A lower bound worked in full for HAlN with N–Al–H at 120°, (3e, 3o)

The model geometry is linear, with these bond lengths in Å: Al–N 1.74; Al–H 1.58. From there the angle N–Al–H is set to 120°. H is the Coulomb Hamiltonian of 3 electrons in the 3 natural orbitals of a ²A′ CASSCF/cc-pVDZ solution, with 9 inner orbitals (8 a′, 1 a″) kept full.

Orbitals (Cs labels; main atomic weights):
1 (a″): π(Al–N); N 2p 67%, Al 3p 32%
2 (a′): N 2p
3 (a″): π*(Al–N); Al 3p 64%, N 2p 33%

With E_pq = Σ_σ a†_pσ a_qσ, and leaving out the constant energy of the nuclei and inner orbitals, H = Σ h_pq E_pq + ½ Σ (pq|rs)(E_pq E_rs − δ_qr E_ps). The integrals below, rounded to whole millihartrees (mEh), define this finite model, whose lower bounds say nothing about the continuum. Those not related to them by permutation symmetry are zero.
h₁₁ = −1237, h₂₂ = −1380, h₃₃ = −869, h₁₃ = −317
(11|11) = 453, (22|22) = 625, (33|33) = 372, (11|22) = 474, (11|33) = 394, (22|33) = 407
(12|12) = 23, (13|13) = 131, (23|23) = 14
(11|13) = 135, (12|23) = 15, (13|22) = 176, (13|33) = 93

Enclose its lowest doublet energy E by a trial state and a certificate short enough to check.

Energy bounds are rounded outwards (lower ones down, upper ones up), and floors on eigenvalues and the certificate's constant are rounded down. Gaps come from the printed energies.

The determinant Φ with occupations |210⟩ has E₀ = 2h₁₁ + h₂₂ + (11|11) + 2(11|22) − (12|12) = −2476. These orthogonal functions have its spin:
E₃₁²Φ/2, with coupling to Φ (13|13) = 131, lies −2h₁₁ + 2h₃₃ − (11|11) + (33|33) − 2(11|22) + 2(22|33) + (12|12) − (23|23) = 530 above it
E₂₁E₃₂Φ, with squared norm 2 and coupling to Φ −h₁₃ − (11|13) + 2(12|23) − (13|22) = 36
On Φ and these, H − E₀ has the lower triangle [0; 131, 530; 36, 33, 431]. The coefficients 1, −0.23, −0.06 give E ≤ −2476 − 34.0806/1.0601 ≤ −2508.14. Full CI, which is numerically exact, gives E ≤ −2509.238, so the correlation energy E₀ − E is 33.238 mEh.

On 3 electrons, H is a sum over pairs of K = (h + h′)/2 + v, where h and h′ act on the pair's two electrons and v is their repulsion. A doublet has on average 1.5 singlet and 1.5 triplet pairs. Each costs at least K's lowest eigenvalue for its spin (the D condition). The normalized pair 11 has 2×(−1237)/2 + 453 = −784.0, and 12 has (−1237 − 1380)/2 + 474 ± 23. Here are K's blocks, as rounded lower triangles, each with a floor on its eigenvalues that was proved by exact elimination.
Singlet 11, 13, 22, 33: [−784.0; −33.2, −528.0; 23.0, 21.2, −755.0; 131.0, −92.6, 14.0, −497.0] ≥ −838.2
Singlet 12, 23: [−811.5; 32.5, −703.5] ≥ −820.6
Triplet 12, 23: [−857.5; −2.5, −731.5] ≥ −857.6
Triplet 13: −790.0
So E ≥ −1.5×838.2 − 1.5×857.6 = −2543.7, a gap of 104% of the correlation energy.

Holes give the Q condition. The full shell has the Fock elements F₁₁ = −1237 + 453 + 2×474 − 23 + 2×394 − 131 = 798, F₂₂ = −1380 + 625 + 2×474 − 23 + 2×407 − 14 = 970, F₃₃ = −869 + 372 + 2×394 − 131 + 2×407 − 14 = 960 and F₁₃ = 248, and the energy tr(h + F) = −758. Its 3 holes have −F for h and the same repulsion, and form 1.5 singlet and 1.5 triplet pairs.
Singlet 11, 13, 22, 33: [−345.0; 15.6, −354.0; 23.0, 21.2, −345.0; 131.0, −43.8, 14.0, −588.0] ≥ −652.6
Singlet 12, 23: [−387.0; 67.0, −544.0] ≥ −568.8
Triplet 12, 23: [−433.0; −37.0, −572.0] ≥ −581.3
Triplet 13: −616.0
So E ≥ −758 − 1.5×652.6 − 1.5×616.0 = −2660.9, a gap of 456%.

Subtracting squares first does better. Let γ_pq = ⟨E_pq⟩ and Γ_pq,rs = Σ_στ ⟨a†_pσ a†_qτ a_sτ a_rσ⟩ = Γ_qp,sr = Γ_rs,pq in a real state, so that ⟨H⟩ = Σ h_pq γ_pq + ½ Σ (pr|qs) Γ_pq,rs. ‖B‖² is ⟨B†B⟩ summed over any spin components, P†_pq = a†_p↑a†_q↓ + a†_q↑a†_p↓ (one term if p = q), and σ_pq = a†_p σ a_q with Pauli's matrices.
s₁ = ‖σ₁₃ − 0.24σ₃₃ − 0.23σ₃₁ − 0.12σ₂₂‖² = 0.1587γ₁₁ + 0.0432γ₂₂ + 3.1728γ₃₃ + 0.3312γ₁₃ − 2.1058Γ₁₃,₁₃ − 1.0529Γ₁₃,₃₁ − 0.0432Γ₂₂,₂₂ − 0.0576Γ₂₃,₂₃ − 0.1152Γ₂₃,₃₂ − 0.1728Γ₃₃,₃₃ + 1.38Γ₁₁,₃₃ + 0.3696Γ₁₂,₂₃ + 0.1848Γ₁₂,₃₂ + 1.1088Γ₁₃,₃₃
s₂ = ‖P†₂₂ + 0.39P†₁₁ + 0.1P†₃₃‖² = 1.1621 − 0.1521γ₁₁ − γ₂₂ − 0.01γ₃₃ + 0.07605Γ₁₁,₁₁ + 0.5Γ₂₂,₂₂ + 0.005Γ₃₃,₃₃ + 0.39Γ₁₁,₂₂ + 0.039Γ₁₁,₃₃ + 0.1Γ₂₂,₃₃
s₃ = ‖σ₁₃ − 0.23σ₃₁ + 0.2σ₁₁ − 0.12σ₂₂‖² = 0.2787γ₁₁ + 0.0432γ₂₂ + 3γ₃₃ + 1.2γ₁₃ − 0.12Γ₁₁,₁₁ + 0.048Γ₁₂,₁₂ + 0.096Γ₁₂,₂₁ − 2.1058Γ₁₃,₁₃ − 1.0529Γ₁₃,₃₁ − 0.0432Γ₂₂,₂₂ − 0.924Γ₁₁,₁₃ + 1.38Γ₁₁,₃₃ + 0.3696Γ₁₂,₂₃ + 0.1848Γ₁₂,₃₂
s₄ = ‖σ₁₁ − 0.19σ₁₃ + 0.05σ₃₁ − 0.01σ₂₂‖² = 3.0075γ₁₁ + 0.0003γ₂₂ + 0.1083γ₃₃ − 1.14γ₁₃ − 3Γ₁₁,₁₁ + 0.02Γ₁₂,₁₂ + 0.04Γ₁₂,₂₁ − 0.0772Γ₁₃,₁₃ − 0.0386Γ₁₃,₃₁ − 0.0003Γ₂₂,₂₂ + 0.84Γ₁₁,₁₃ + 0.057Γ₁₁,₃₃ − 0.0056Γ₁₂,₂₃ − 0.0028Γ₁₂,₃₂
s₅ = ‖σ₃₃ + 0.22σ₁₃ − 0.05σ₃₁ + 0.01σ₂₂‖² = 0.0075γ₁₁ + 0.0003γ₂₂ + 3.1452γ₃₃ − 0.3γ₁₃ − 0.1018Γ₁₃,₁₃ − 0.0509Γ₁₃,₃₁ − 0.0003Γ₂₂,₂₂ − 0.02Γ₂₃,₂₃ − 0.04Γ₂₃,₃₂ − 3Γ₃₃,₃₃ + 0.066Γ₁₁,₃₃ − 0.0068Γ₁₂,₂₃ − 0.0034Γ₁₂,₃₂ − 1.02Γ₁₃,₃₃

In ⟨H⟩ − 63.2s₁ − 49.3s₂ − 16.7s₃ − s₄ − 0.9s₅, these coefficients change:
constant: −1.1621×49.3 ≥ −57.3
γ₁₁: −1237 − 0.1587×63.2 + 0.1521×49.3 − 0.2787×16.7 − 3.0075×1 − 0.0075×0.9 ≈ −1247.2
γ₂₂: −1380 − 0.0432×63.2 + 49.3 − 0.0432×16.7 − 0.0003×1 − 0.0003×0.9 ≈ −1334.15
γ₃₃: −869 − 3.1728×63.2 + 0.01×49.3 − 3×16.7 − 0.1083×1 − 3.1452×0.9 ≈ −1122.07
γ₁₃: −634 − 0.3312×63.2 − 1.2×16.7 + 1.14×1 + 0.3×0.9 ≈ −673.56
Γ₁₁,₁₁: 226.5 − 0.07605×49.3 + 0.12×16.7 + 3×1 ≈ 227.75
Γ₁₂,₁₂: 474 − 0.048×16.7 − 0.02×1 ≈ 473.18
Γ₁₂,₂₁: 23 − 0.096×16.7 − 0.04×1 ≈ 21.36
Γ₁₃,₁₃: 394 + 2.1058×63.2 + 2.1058×16.7 + 0.0772×1 + 0.1018×0.9 ≈ 562.42
Γ₁₃,₃₁: 131 + 1.0529×63.2 + 1.0529×16.7 + 0.0386×1 + 0.0509×0.9 ≈ 215.21
Γ₂₂,₂₂: 312.5 + 0.0432×63.2 − 0.5×49.3 + 0.0432×16.7 + 0.0003×1 + 0.0003×0.9 ≈ 291.3
Γ₂₃,₂₃: 407 + 0.0576×63.2 + 0.02×0.9 ≈ 410.66
Γ₂₃,₃₂: 14 + 0.1152×63.2 + 0.04×0.9 ≈ 21.32
Γ₃₃,₃₃: 186 + 0.1728×63.2 − 0.005×49.3 + 3×0.9 ≈ 199.37
Γ₁₁,₁₃: 270 + 0.924×16.7 − 0.84×1 ≈ 284.59
Γ₁₁,₂₂: 23 − 0.39×49.3 ≈ 3.77
Γ₁₁,₃₃: 131 − 1.38×63.2 − 0.039×49.3 − 1.38×16.7 − 0.057×1 − 0.066×0.9 ≈ 18.7
Γ₁₂,₂₃: 30 − 0.3696×63.2 − 0.3696×16.7 + 0.0056×1 + 0.0068×0.9 ≈ 0.48
Γ₁₂,₃₂: 352 − 0.1848×63.2 − 0.1848×16.7 + 0.0028×1 + 0.0034×0.9 ≈ 337.24
Γ₁₃,₃₃: 186 − 1.1088×63.2 + 1.02×0.9 ≈ 116.84
Γ₂₂,₃₃: 14 − 0.1×49.3 = 9.07
Sharing each, unrounded, among its equal moments gives new integrals, and a new K.
Singlet 11, 13, 22, 33: [−791.69; −36.90, −407.00; 3.77, 21.21, −751.55; 18.70, −155.52, 9.07, −723.32] ≥ −796.61
Singlet 12, 23: [−796.14; 0.47, −796.13] ≥ −796.61
Triplet 12, 23: [−838.85; 0.01, −838.77] ≥ −838.86
Triplet 13: at least −837.43
So E ≥ −57.3 − 1.5×796.61 − 1.5×838.86 ≥ −2510.51, a gap of 3.8%, and with the short trial state −2510.51 ≤ E ≤ −2508.14.

What each square buys, with the weights optimized afresh each time:
square | E ≥ with those up to it | E ≥ with all but it
s₁ | −2524.6 | −2515.4
s₂ | −2515.5 | −2524.6
s₃ | −2510.9 | −2514.9
s₄ | −2510.5 | −2510.9
s₅ | −2510.5 | −2510.5

A semidefinite program over all squares of aa, a†a† and a†a (DQG) certifies −2510.034 (a gap of 2.4%, in 0.01 s). Adding T1 and T2′, the sums of two squares of cubic operators whose three-electron terms cancel, gives −2509.239 (exact but for rounding).